Blume–Emery–Griffiths model on the body-centred tetragonal lattice, with J₁, J₂, J₃, K₁, h and D

The infinite body-centred tetragonal lattice consists of the integer points (x, y, z) with all three coordinates even or all odd, with metric R² = x² + y² + 3z². Each site has a spin S = 0 or ±1, and H = Σ J SᵢSⱼ + Σ K Sᵢ²Sⱼ² + Σ D Sᵢ² − Σ h Sᵢ, counting each pair once, with couplings labelled by symmetry class.

class | R² | example | pairs per site
1 | 4 | (0,0,0) to (2,0,0) | 2
2 | 5 | (0,0,0) to (1,1,1) | 4
3 | 8 | (0,0,0) to (2,2,0) | 2

Bound the ground-state energy per site, E₀, for (J₁, J₂, J₃, K₁, h, D) = (5, 3, 2, 2, 18, 11), (3, −2, 2, 1, 1, 1), (4, −4, 3, −4, 3, −3) and (10, 9, 4, −5, 10, 26).

With spatial averages M = ⟨S⟩, Q = ⟨S²⟩, C = ⟨SᵢSⱼ⟩ and X = ⟨Sᵢ²Sⱼ²⟩, the energy per site is E = 2J₁C₁ + 4J₂C₂ + 2J₃C₃ + 2K₁X₁ − hM + DQ. An inequality that holds in every state of a small cluster can be averaged over all the cluster's symmetry images. That makes it a linear constraint on these moments in any configuration, periodic or not. Below, a, b, c, … are the values on a cluster's sites, in order, and brackets give the classes of their pairs. Each step adds a constraint that the last optimum violates, and minimizes E again. The steps were picked from a wider search, with the final certificate known.

For (5, 3, 2, 2, 18, 11), E = −18M + 11Q + 10C₁ + 12C₂ + 4C₃ + 4X₁. Term by term, E ≥ −44 at the moments (M, Q, C₁, C₂, C₃, X₁) = (1, 0, −1, −1, −1, 0).
On the site a (0,0,0), the integer N = a has ⟨N⟩ = M and ⟨N²⟩ = Q, so N(N−1) ≥ 0 gives L₁ = −M + Q ≥ 0. It was −1 at the last optimum; now linear programming gives E ≥ −33 at (1, 1, −1, −1, −1, 0).
On (0,0,0), (1,1,1) [in class 2], (a+b)(a+b−1) ≥ 0 gives L₂ = −M + Q + C₂ ≥ 0. It was −1; now E ≥ −21 at (1, 1, −1, 0, −1, 0).
On (0,0,0), (2,0,0) [in class 1], (a+b)(a+b−1) ≥ 0 gives L₃ = −M + Q + C₁ ≥ 0. It was −1; now E ≥ −15 at (0, 1, −1, −1, −1, 0).
On the sites of L₃, ab + a²b² ≥ 0 in all 3² states, so L₄ = C₁ + X₁ ≥ 0. It was −1; now E ≥ −11 at (1, 1, 0, 0, −1, 0).
On (0,0,0), (2,2,0) [in class 3], (a+b)(a+b−1) ≥ 0 gives L₅ = −M + Q + C₃ ≥ 0. It was −1, but (0, 1, −1, −1, −1, 1) still reaches −11.
On the 5-site cluster a (0,0,0), b (2,0,0), c (0,2,0), d (2,2,0), e (1,1,1) [ab, ac, bd, cd in class 1; ae, be, ce, de in 2; ad, bc in 3], N = a+b+c+d+2e has ⟨N⟩ = 6M and ⟨N²⟩ = 8Q + 8C₁ + 16C₂ + 4C₃, so (N−1)(N−2) ≥ 0 gives L₆ = 1 − 9M + 4Q + 4C₁ + 8C₂ + 2C₃ ≥ 0. It was −9; now E ≥ −7/5 at (1/5, 1/5, 0, 0, 0, 0).
The certificate is E + 7/5 = (4/5)L₂ + (17/5)L₃ + L₄ + (6/5)L₅ + (7/5)L₆ + 3X₁, in which no term is negative. From above, a search of periodic cells suggests S = +1 where 2x + y ≡ 0 mod 5; otherwise S = 0 (5-site cell). Per cell SᵢSⱼ sums to 0 over 10, 0 over 20 and 0 over 10 pairs, which matches the optimum, so E₀ = −7/5.
Relative to the ordering energy (a uniformly random configuration’s energy minus this one’s), 82/9 + 7/5 = 473/45, the gap went 405%, 301%, 186%, 129%, 91%, 91%, 0, and dropping one constraint reopens it to 0.95% (L₂), 0.95% (L₃), 5.7% (L₄), 10% (L₅) or 91% (L₆). For general couplings the multipliers are (20J₂ − 8h + 8D)/5 on L₂, (6h − 20J₂ − 10J₃ − D)/5 on L₃, 2J₁ + 4J₂ + 2J₃ − 2h + D on L₄, (10J₃ − 2h + 2D)/5 on L₅, (h − D)/5 on L₆ and 2K₁ + 2h − 2J₁ − 4J₂ − 2J₃ − D on X₁. Varying J₃ alone, the proof holds for 3/2 ≤ J₃ ≤ 7/2.

For (3, −2, 2, 1, 1, 1), E = −M + Q + 6C₁ − 8C₂ + 4C₃ + 2X₁. With L₁ to L₆, E ≥ −15 at (0, 1, −1, 1, −1, 1).
On (0,0,0), (2,2,0), (1,1,1) [ac, bc in 2; ab in 3], a² + b² + 2ab − ac − bc ≥ 0 in all 3³ states, so L₇ = Q − C₂ + C₃ ≥ 0. It was −1; now E ≥ −11 at (0, 1, −1, 1, 0, 1).
On the sites of L₆, N = a+b+c+d−e has ⟨N⟩ = 3M and ⟨N²⟩ = 5Q + 8C₁ − 8C₂ + 4C₃, so N(N−1) ≥ 0 gives L₈ = −3M + 5Q + 8C₁ − 8C₂ + 4C₃ ≥ 0. It was −11; now E ≥ −6 at (−1, 1, 0, 1, 0, 0).
On the sites of L₃, −a² − b² + a²b² ≥ −1 in all 3² states, so L₉ = 1 − 2Q + X₁ ≥ 0. It was −1; now E ≥ −33/8 at (−1, 1/2, 1/16, 1, 1/2, 0).
On the sites of L₆, N = a+b+c+d−e has ⟨N⟩ = 3M and ⟨N²⟩ = 5Q + 8C₁ − 8C₂ + 4C₃, so N(N+1) ≥ 0 gives L₁₀ = 3M + 5Q + 8C₁ − 8C₂ + 4C₃ ≥ 0. It was −6; now E ≥ −23/8 at (0, 1/2, 7/16, 1, 1/2, 0).
On a (0,0,0), b (2,0,0), c (0,2,0), d (2,2,0), e (1,1,1), add these lines, whose means follow the arrows:
  2e² − (a² + b² + c² + d²) → −2Q
  ab + ac + bd + cd → 4C₁
  −3(ae + be + ce + de) → −12C₂
  2(ad + bc) → 4C₃
  a²b² + a²c² + b²d² + c²d² → 4X₁
Over 3⁵ states the least sum is −4, so L₁₁ = 2 − Q + 2C₁ − 6C₂ + 2C₃ + 2X₁ ≥ 0. It was −21/8; now E ≥ −2 at (0, 1/2, 0, 1/8, −3/8, 0).
The certificate is E + 2 = (2/3)L₇ + (1/2)L₈ + (4/3)L₉ + (1/6)L₁₀ + (1/3)L₁₁. Take S = −1 where 5x − y ≡ 0, 2, 6, 20 mod 24; S = +1 for 8, 12, 14, 18; otherwise S = 0 (12-site cell). Per cell SᵢSⱼ sums to 0 over 24, 8 over 48 and −12 over 24 pairs, and the moments are (0, 2/3, 0, 1/6, −1/2, 1/3), so E₀ = −2.
Relative to the ordering energy, 14/9 + 2 = 32/9, the gap went 366%, 253%, 113%, 60%, 25%, 0, and dropping one constraint reopens it to 3.5% (L₇), 38% (L₈), 23% (L₉), 28% (L₁₀) or 25% (L₁₁). The simpler choice of S = 0 where 3x − y ≡ 0, 8 mod 16; S = −1 for 2, 4, 6; otherwise S = +1 (8-site cell) has moments (0, 3/4, 0, 1/4, −3/8, 1/2), so the certificate's nonzero terms are L₇ = 1/8, L₈ = 1/4 and L₁₀ = 1/4, and it lies (2/3)·(1/8) + (1/2)·(1/4) + (1/6)·(1/4) = 1/4 above the lower bound.

For (4, −4, 3, −4, 3, −3), E = −3M − 3Q + 8C₁ − 16C₂ + 6C₃ − 8X₁. With L₁ to L₁₁, E ≥ −21 at (1, 1, 1/8, 7/8, 1, 1).
On (0,0,0), (2,0,0), (1,1,1) [ab in 1; ac, bc in 2], (a+b−c)(a+b−c−1) ≥ 0 gives L₁₂ = −M + 3Q + 2C₁ − 4C₂ ≥ 0. It was −5/4, but (1, 1, 1/3, 2/3, 1/6, 1) still reaches −21.
On the sites of L₇, (a+b−c)(a+b−c−1) ≥ 0 gives L₁₃ = −M + 3Q − 4C₂ + 2C₃ ≥ 0. It was −1/3; now E ≥ −270/13 at (11/13, 1, 3/13, 17/26, 3/13, 1).
On the sites of L₅, −a − b + ab ≥ −1 in all 3² states, so L₁₄ = 1 − 2M + C₃ ≥ 0. It was −6/13; now E ≥ −594/29 at (19/29, 1, 3/29, 37/58, 9/29, 1).
On the sites of L₁₁, add:
  4e − 2(a + b + c + d) → −4M
  4e² + 2(a² + b² + c² + d²) → 12Q
  2(ab + ac + bd + cd) → 8C₁
  −4(ae + be + ce + de) → −16C₂
  2(ad + bc) → 4C₃
  −(a²b² + a²c² + b²d² + c²d²) → −4X₁
Over 3⁵ states the least sum is 0, so L₁₅ = −M + 3Q + 2C₁ − 4C₂ + C₃ − X₁ ≥ 0. It was −20/29; now E ≥ −258/13 at (3/13, 1, 1/13, 9/26, −7/13, 1).
On the sites of L₇, ab − ac − bc ≥ −1 in all 3³ states, so L₁₆ = 1 − 2C₂ + C₃ ≥ 0. It was −3/13; now E ≥ −39/2 at (0, 1, −1/8, 3/8, −1/4, 1).
On the sites of L₁₁, add:
  2(a² + b² + c² + d²) → 8Q
  2(ab + ac + bd + cd) → 8C₁
  −2(ae + be + ce + de) → −8C₂
  2(ad + bc) → 4C₃
  −(a²b² + a²c² + b²d² + c²d²) → −4X₁
Over 3⁵ states the least sum is 0, so L₁₇ = 2Q + 2C₁ − 2C₂ + C₃ − X₁ ≥ 0. It was −1/4; now E ≥ −58/3 at (1/3, 1, 0, 1/3, −1/3, 1).
The certificate is E + 58/3 = (1/3)L₈ + 2L₁₅ + 2L₁₆ + (2/3)L₁₇ + 12(1 − Q) + (16/3)(1 − X₁). Take S = −1 where 5x − y ≡ 0, 2, 6, 20 mod 24; otherwise S = +1 (12-site cell). Per cell SᵢSⱼ sums to 0 over 24, 16 over 48 and −8 over 24 pairs, which matches the optimum, so E₀ = −58/3.
Relative to the ordering energy, −50/9 + 58/3 = 124/9, the gap went 12%, 12%, 10%, 8.3%, 3.7%, 1.2%, 0, and dropping one constraint reopens it to 8.3% (L₁₅), 3.0% (L₁₆) or 1.2% (L₁₇). Dropping just L₈ costs nothing. As C₂ = 1/3 + (1/6)L₈ − (1/2)L₁₅ − (1/6)L₁₇ − (1 − Q) + (2/3)(1 − X₁), any configuration within ε of E₀ has 1/3 − (1/4)ε ≤ C₂ ≤ 1/3 + (1/2)ε.

For (10, 9, 4, −5, 10, 26), E = −10M + 26Q + 20C₁ + 36C₂ + 8C₃ − 10X₁. With L₁ to L₁₇, E ≥ −48 at (−1, 0, −1, −1, 1, 1).
On the sites of L₁₂, a² + b² + ab + ac + bc − a²b² ≥ 0 in all 3³ states, so L₁₈ = 2Q + C₁ + 2C₂ − X₁ ≥ 0. It was −4; now E ≥ −293/30 at (−1/5, 4/5, −17/60, −43/120, −1, 3/5).
On the sites of L₅, (a+b)(a+b+1) ≥ 0 gives L₁₉ = M + Q + C₃ ≥ 0. It was −2/5; now E ≥ −100/11 at (−1/11, 1, −4/11, −7/22, −10/11, 1).
On the sites of L₆, N = a+b+c+d+2e has ⟨N⟩ = 6M and ⟨N²⟩ = 8Q + 8C₁ + 16C₂ + 4C₃, so N(N−1) ≥ 0 gives L₂₀ = −3M + 4Q + 4C₁ + 8C₂ + 2C₃ ≥ 0. It was −17/11; now E ≥ −4 at (0, 2/3, 0, −1/6, −2/3, 1).
On the sites of L₃, a² + b² − 2a²b² ≥ 0 in all 3² states, so L₂₁ = Q − X₁ ≥ 0. It was −1/3; now E ≥ −37/10 at (−2/5, 1, −9/20, −11/40, −3/5, 1).
On the sites of L₁₁, add:
  2(a² + b² + c² + d²) → 8Q
  2(ab + ac + bd + cd) → 8C₁
  2(ae + be + ce + de) → 8C₂
  2(ad + bc) → 4C₃
  −(a²b² + a²c² + b²d² + c²d²) → −4X₁
Over 3⁵ states the least sum is 0, so L₂₂ = 2Q + 2C₁ + 2C₂ + C₃ − X₁ ≥ 0. It was −21/20; now E ≥ −13/6 at (1/6, 1, −1/4, −3/8, 1/4, 1).
On the tetrahedron a (0,0,0), b (2,0,0), c (1,−1,1), d (1,1,1) [ab, cd in 1; ac, ad, bc, bd in 2], N = a+b+c+d has ⟨N⟩ = 4M and ⟨N²⟩ = 4Q + 4C₁ + 8C₂, so N(N−1) ≥ 0 gives L₂₃ = −M + Q + C₁ + 2C₂ ≥ 0. It was −1/6; now E ≥ −2 at (0, 1, 0, −1/2, 0, 1).
The certificate is E + 2 = 3L₁₈ + 3L₂₀ + 3L₂₁ + 2L₂₂ + L₂₃ + 2(1 − X₁). Take S = −1 where 3x − y ≡ 0, 2 mod 8; otherwise S = +1 (4-site cell). Per cell SᵢSⱼ sums to 0 over 8, −8 over 16 and 0 over 8 pairs, which matches the optimum, so E₀ = −2.
Relative to the ordering energy, 116/9 + 2 = 134/9, the gap went 309%, 52%, 48%, 13%, 11%, 1.1%, 0, and dropping one constraint reopens it to 13% (L₁₈), 31% (L₂₀), 6.0% (L₂₁), 11% (L₂₂) or 1.1% (L₂₃). For general couplings the multipliers are 3J₂ − J₁ − J₃ − h on L₁₈, J₂ + J₃ − J₁ on L₂₀, J₃ + h + D − J₁ − 3J₂ on L₂₁, 2J₁ − 2J₂ on L₂₂, 3J₁ − 3J₂ − 3J₃ + h on L₂₃ and 2J₂ − 2K₁ − D on (1 − X₁). Varying h alone, the proof holds for 9 ≤ h ≤ 13.

The searches whose results were kept took 1 s.